Weighted Anderson clusters for the spin-1 Heisenberg diamond chain

Each cell n ∈ ℤ has spins aₙ, bₙ and cₙ of length 1 (ħ = 1), and

H = Σₙ [aₙ·bₙ + aₙ·cₙ + bₙ·aₙ₊₁ + cₙ·aₙ₊₁ + 0.75 bₙ·cₙ].

Bound the ground-state energy per cell, e, by sharing each coupling among its copies in a finite cluster, equally and then optimally.

Gaps come from the printed, rounded bounds. A tiny safety margin can put a bound just below a level that is a round number.

If the translates of K add up to H, then e is at least K's lowest level. All bounds are verified and rounded outwards. On the consecutive sites a₁, b₁, c₁, a₂, b₂, c₂ (written a₁…c₂), equal shares give

K = (1/2) (a₁·b₁ + a₂·b₂ + a₁·c₁ + a₂·c₂) + b₁·a₂ + c₁·a₂ + (3/8) (b₁·c₁ + b₂·c₂).

The lowest sectors of K begin at −4.875 for total spin 0 (15 multiplets), −4.796 for 1 (36), −4.441 for 2 (40) and −3.636 for 3 (29). So e ≥ −4.875.

The lowest multiplet has ⟨a₁·b₁⟩ = −1.50 and ⟨a₂·b₂⟩ = 0.00; ⟨a₁·c₁⟩ = −1.50 and ⟨a₂·c₂⟩ = 0.00; ⟨b₁·c₁⟩ = 1.00 and ⟨b₂·c₂⟩ = −2.00. To first order, moving part of a positive coupling to a copy with a higher mean raises the level. Optimizing and rounding gives

K = a₂·b₂ + a₂·c₂ + b₁·a₂ + c₁·a₂ + 0.375 b₁·c₁ + 0.375 b₂·c₂.

The lowest sectors of K begin at −4.000 for total spin 1, −4.25000 for 2, −4.25 for 3 and −4.25 for 4. So e ≥ −4.25001. These shares leave a₁ out altogether. This cluster's −4.25 in the table below was confirmed in exact arithmetic.

Matrix-product states of bond dimension χ give e ≤ −3.886 (χ = 2), −4.127 (χ = 4) and −4.143 (χ = 8 to 48). For 9 of the 14 clusters tried, picked by their results, the table has the lower bound with equal shares, that level's total spin, and the bound with optimized shares. A gap is the distance to −4.143 as a fraction of |e| ≈ 4.143.

cluster | spins | states | equal shares | total spin | gap | optimized | gap | time
a₁…a₂ | 4 | 81 | −5.25 | 0 | 27% | −5.25 | 27% | 0.01 s
a₁…b₂ | 5 | 243 | −4.853 | 1 | 17% | −4.853 | 17% | 0.02 s
b₁…c₂ | 5 | 243 | −4.25 | 3 | 2.6% | −4.25 | 2.6% | 0.01 s
c₁…a₃ | 5 | 243 | −4.853 | 1 | 17% | −4.853 | 17% | 0.02 s
a₁…c₂ | 6 | 729 | −4.875 | 0 | 18% | −4.25 | 2.6% | 0.06 s
b₁…b₃ | 7 | 2187 | −4.669 | 2 | 13% | −4.243 | 2.4% | 0.2 s
b₁…c₃ | 8 | 6561 | −4.200 | 4 | 1.4% | −4.195 | 1.3% | 0.2 s
a₁…c₃ | 9 | 19683 | −4.518 | 2 | 9.1% | −4.194 | 1.2% | 1 s
b₁…a₄ | 9 | 19683 | −4.518 | 2 | 9.1% | −4.194 | 1.2% | 1 s

So −4.194 ≤ e ≤ −4.143. The lower bound comes from the row b₁…a₄, whose shares are listed below. The cluster a₁…b₂, which cuts b₀·a₁, c₀·a₁ on the left and a₂·c₂, b₂·a₃, b₂·c₂ on the right, leaves an optimized gap of 0.710, which is 6.6 times the 0.107 of b₁…c₂, which cuts a₁·b₁, a₁·c₁ on the left and b₂·a₃, c₂·a₃ on the right. On b₁…b₃ optimizing gains 0.426. With the rest kept equal, reweighting aₙ·bₙ, bₙ·aₙ₊₁ and cₙ·aₙ₊₁ alone recovers over 99.9% of the unrounded gain; bₙ·cₙ alone, 69% (separate gains need not add up).

On b₁…a₄, the rounded shares below, listed from left to right, prove e ≥ −4.194. At the optimum, some state of the lowest level gives all copies of a term one mean. The means are uncertified.

term | copies' means at equal shares | new shares | common mean at the optimum | trial state
aₙ·bₙ | −1.37, −1.30 | 0.52, 0.48 | −1.239 | −1.223
aₙ·cₙ | −1.37, −1.30 | 0.52, 0.48 | −1.239 | −1.223
bₙ·aₙ₊₁ | −0.60, −1.08, −1.46 | 0.44, 0.54, 0.02 | −1.233 | −1.223
cₙ·aₙ₊₁ | −0.60, −1.08, −1.46 | 0.44, 0.54, 0.02 | −1.233 | −1.223
bₙ·cₙ | −1.00, 1.00, 1.00 | 0.11, 0.48, 0.16 | 1.000 | 1.000

Periodic rings have the uncertified energies per cell −4.2500 for 2 cells (below [−4.194, −4.143]) and −4.1660 for 3 (inside).

With coupling J on bₙ·cₙ, the cluster a₁…c₂ has these rounded best shares. The upper bounds use χ ≤ 16.

J | equal-share bound | shares of aₙ·bₙ | aₙ·cₙ | bₙ·cₙ | e ≥ | e ≤
0.375 | −4.816 | 0, 1 | 0, 1 | 0.1875, 0.1875 | −4.625 | −4.518
1.125 | −5.0625 | 0, 1 | 0, 1 | 0.5, 0.625 | −4.125 | −3.925
1.5 | −5.25 | 0, 1 | 0, 1 | 1, 0.5 | −4.5 | −4.300
2.25 | −5.698 | 0.5, 0.5 | 0.5, 0.5 | 1.75, 0.5 | −5.25 | −5.050